Free energy of the six-state Potts antiferromagnet on the stacked Shastry–Sutherland lattice

The infinite stacked Shastry–Sutherland lattice has sites A, B, C and D in each cell (x,y,z). The bonds are A–A(0,0,1), A–B, A–B(1,0,0), A–C, A–C(0,−1,0), A–D(1,−1,0), B–B(0,0,1), B–C, B–D, B–D(0,−1,0), C–C(0,0,1), C–D, C–D(1,0,0), D–D(0,0,1) and their translates, where a bare letter means cell 0. Each site has one of the colours a, b, c, d, e, f, and δᵢⱼ is 1 for equal colours and 0 otherwise. The Boltzmann weight has a factor (1/6)^δᵢⱼ for each bond. Z sums these weights on a box of N sites with free boundaries. Bound p = lim (ln Z)/N, which is −βf per site.

Bounds are rounded outwards (lower ones down, upper ones up), and the gaps between them come from the printed numbers.

Label sublattices by z mod 2, and give the states a, b, c, d, e, f independent probabilities (4/13, 1/39, 1/39, 4/13, 4/13, 1/39) on A₀, B₁, C₁ and D₀; (1/39, 4/13, 4/13, 1/39, 1/39, 4/13) on A₁, B₀, C₀ and D₁. By Gibbs–Bogoliubov, p is at least any state's entropy plus its mean log weight, here 1.3698 + 0.2850 ln(1/6), so p ≥ 0.8591.

Order the sites by z, then y, then x, then letter, and write the weight as a product of one factor W per site, which depends on that site and on a few earlier ones, its shield. Summing over the last site turns its W into a number R(shield), and so on backwards, so each site multiplies Z by between min R and max R. Moving a positive factor from some sites in one W to their translates in another leaves p unchanged, and can make R more even. Each site is numbered 0, and its shield 1, 2, … is the first k of its list, but always includes those before the semicolon, with which it interacts.
A: D(1,−1,0), C(0,−1,0), A(0,0,−1); D(0,−1,0), C(0,0,−1), A(−1,0,0), B(0,0,−1), B(1,0,−1)
B: A, A(−1,0,0), D(0,−1,0), B(0,0,−1); C(−1,0,0), C(0,0,−1), D(0,0,−1), A(0,1,−1)
C: B, A, C(0,0,−1); C(−1,0,0), A(0,1,−1), D(1,0,−1), D(0,0,−1), B(0,1,−1)
D: C, B, C(−1,0,0), D(0,0,−1); B(0,1,−1), A(−1,1,−1), D(−1,0,0), D(0,1,−1)
Shield states are listed up to permuting the colours.

With nothing moved, only the sites that interact with site 0 matter.
A: W = (1/6)^(δ₀₁ + δ₀₂ + δ₀₃), so R(aaa) = 1/216 + 5 = 1081/216, R(aab) = R(aba) = R(abb) = 1/36 + 1/6 + 4 = 151/36, R(abc) = 3×1/6 + 3 = 7/2.
B: W = (1/6)^(δ₀₁ + δ₀₂ + δ₀₃ + δ₀₄), so R(aaaa) = 0.001 + 5 = 5.001, R(aaab) = R(aaba) = R(abaa) = R(abbb) = 0.0046 + 0.1667 + 4 ≈ 4.171, R(aabb) = R(abab) = R(abba) = 2×0.028 + 4 = 4.056, R(abcd) = 4×0.1667 + 2 ≈ 2.667, and otherwise R = 3.361.
C: W = (1/6)^(δ₀₁ + δ₀₂ + δ₀₃), so R(aaa) = 1/216 + 5 = 1081/216, R(aab) = R(aba) = R(abb) = 1/36 + 1/6 + 4 = 151/36, R(abc) = 3×1/6 + 3 = 7/2.
D: W = (1/6)^(δ₀₁ + δ₀₂ + δ₀₃ + δ₀₄), so R(aaaa) = 0.001 + 5 = 5.001, R(aaab) = R(aaba) = R(abaa) = R(abbb) = 0.0046 + 0.1667 + 4 ≈ 4.171, R(aabb) = R(abab) = R(abba) = 2×0.028 + 4 = 4.056, R(abcd) = 4×0.1667 + 2 ≈ 2.667, and otherwise R = 3.361.
Hence, rounding outwards, 7/2 × 2.666 × 7/2 × 2.666 ≤ e^(4p) ≤ 1081/216 × 5.001 × 1081/216 × 5.001, and 1.116 ≤ p ≤ 1.611.

At k = 3, move factors from 1,2 of A to 0,3 of D; 2,3 of B to 0,1 of A; 1,2 of C to 0,1 of B and 1,2 of D to 0,1 of C.
A: W = (1/6)^(δ₀₁ + δ₀₂ + δ₀₃) · (5/6)^δ₁₂ · (5/4)^δ₀₁, so R(aaa) = 0.0048 + 5×0.8333 ≈ 4.171, R(aab) = 0.0289 + 0.1389 + 4×0.8333 = 3.501, R(aba) = 0.0347 + 0.1667 + 4 ≈ 4.201, R(abb) = 0.208 + 0.028 + 4 = 4.236, R(abc) = 0.208 + 2×0.167 + 3 = 3.542.
B: W = (1/6)^(δ₀₁ + δ₀₂ + δ₀₃ + δ₀₄) · (4/5)^δ₂₃ · (6/5)^δ₀₁, so R(aaaa) = 4.001, R(aaab) = 3.338, R(aaba) = R(abaa) = 0.0056 + 0.1667 + 4 ≈ 4.172, R(aabb) = R(abab) = 4.061, R(aabc) = R(abac) = R(abca) = 3.367, R(abba) = 3.249, R(abbb) = 3.364, R(abbc) = 2.716, R(abcb) = R(abcc) = 3.394, R(abcd) = 0.2000 + 3×0.1667 + 2 ≈ 2.700.
C: W = (1/6)^(δ₀₁ + δ₀₂ + δ₀₃) · (5/6)^δ₁₂ · (5/4)^δ₀₁, so R(aaa) = 0.0048 + 5×0.8333 ≈ 4.171, R(aab) = 0.0289 + 0.1389 + 4×0.8333 = 3.501, R(aba) = 0.0347 + 0.1667 + 4 ≈ 4.201, R(abb) = 0.208 + 0.028 + 4 = 4.236, R(abc) = 0.208 + 2×0.167 + 3 = 3.542.
D: W = (1/6)^(δ₀₁ + δ₀₂ + δ₀₃ + δ₀₄) · (6/5)^δ₀₃ · (4/5)^δ₁₂, so R(aaaa) = 4.001, R(aaab) = 3.338, R(aaba) = 3.364, R(aabb) = 3.249, R(aabc) = 2.716, R(abaa) = R(abbb) = 0.0056 + 0.1667 + 4 ≈ 4.172, R(abab) = R(abba) = 4.061, R(abac) = R(abbc) = R(abcc) = 3.367, R(abca) = R(abcb) = 3.394, R(abcd) = 3×0.1667 + 0.2000 + 2 ≈ 2.700.
Hence, rounding outwards, 3.501 × 2.700 × 3.501 × 2.700 ≤ e^(4p) ≤ 4.237 × 4.173 × 4.237 × 4.173, and 1.123 ≤ p ≤ 1.437.

Next, arbitrary moved factors are optimized for each side separately, the lower one by a local search. The upper bound is then the Markov entropy decomposition, which replaces the entropy per site by that of a site given its shield. Gaps are relative to Δ = p − 0.7466, the gain over uniformly random states, which is 0.485 at the midpoint of the best bounds.
k | shield states | p ≥ | p ≤ | gap/Δ | time
3 | 40 | 1.128 | 1.436 | 64% | 0.06 s
4 | 60 | 1.134 | 1.436 | 62% | 0.1 s
5 | 208 | 1.144 | 1.404 | 54% | 0.2 s
6 | 812 | 1.155 | 1.334 | 37% | 0.3 s
7 | 3,504 | 1.173 | 1.311 | 28% | 2 s
8 | 16,444 | 1.173 | 1.291 | 24% | 14 s

The Bethe approximation, 1.2684, is not excluded by the bounds. At k = 5, the upper bound is 1.611 with nothing moved, no better with one-site factors, 1.405 with pairs and 1.404 with triples, as with all factors.

The local distribution that attains the k = 8 upper bound has, uncertified, ⟨δᵢⱼ⟩ = 0.027, against 0.081 in the product state. With the weight (1/6)^(δᵢⱼ) changed to w^(δᵢⱼ), the bounds on p are these.
w | product state ≥ | k = 5 ≥ | k = 5 ≤
1/20 | 0.707 | 0.982 | 1.365
1/10 | 0.739 | 1.057 | 1.381
1/8 | 0.786 | 1.091 | 1.390
1/6 | 0.859 | 1.144 | 1.404
1/5 | 0.914 | 1.183 | 1.416
1/4 | 0.998 | 1.237 | 1.435
2/5 | 1.257 | 1.378 | 1.494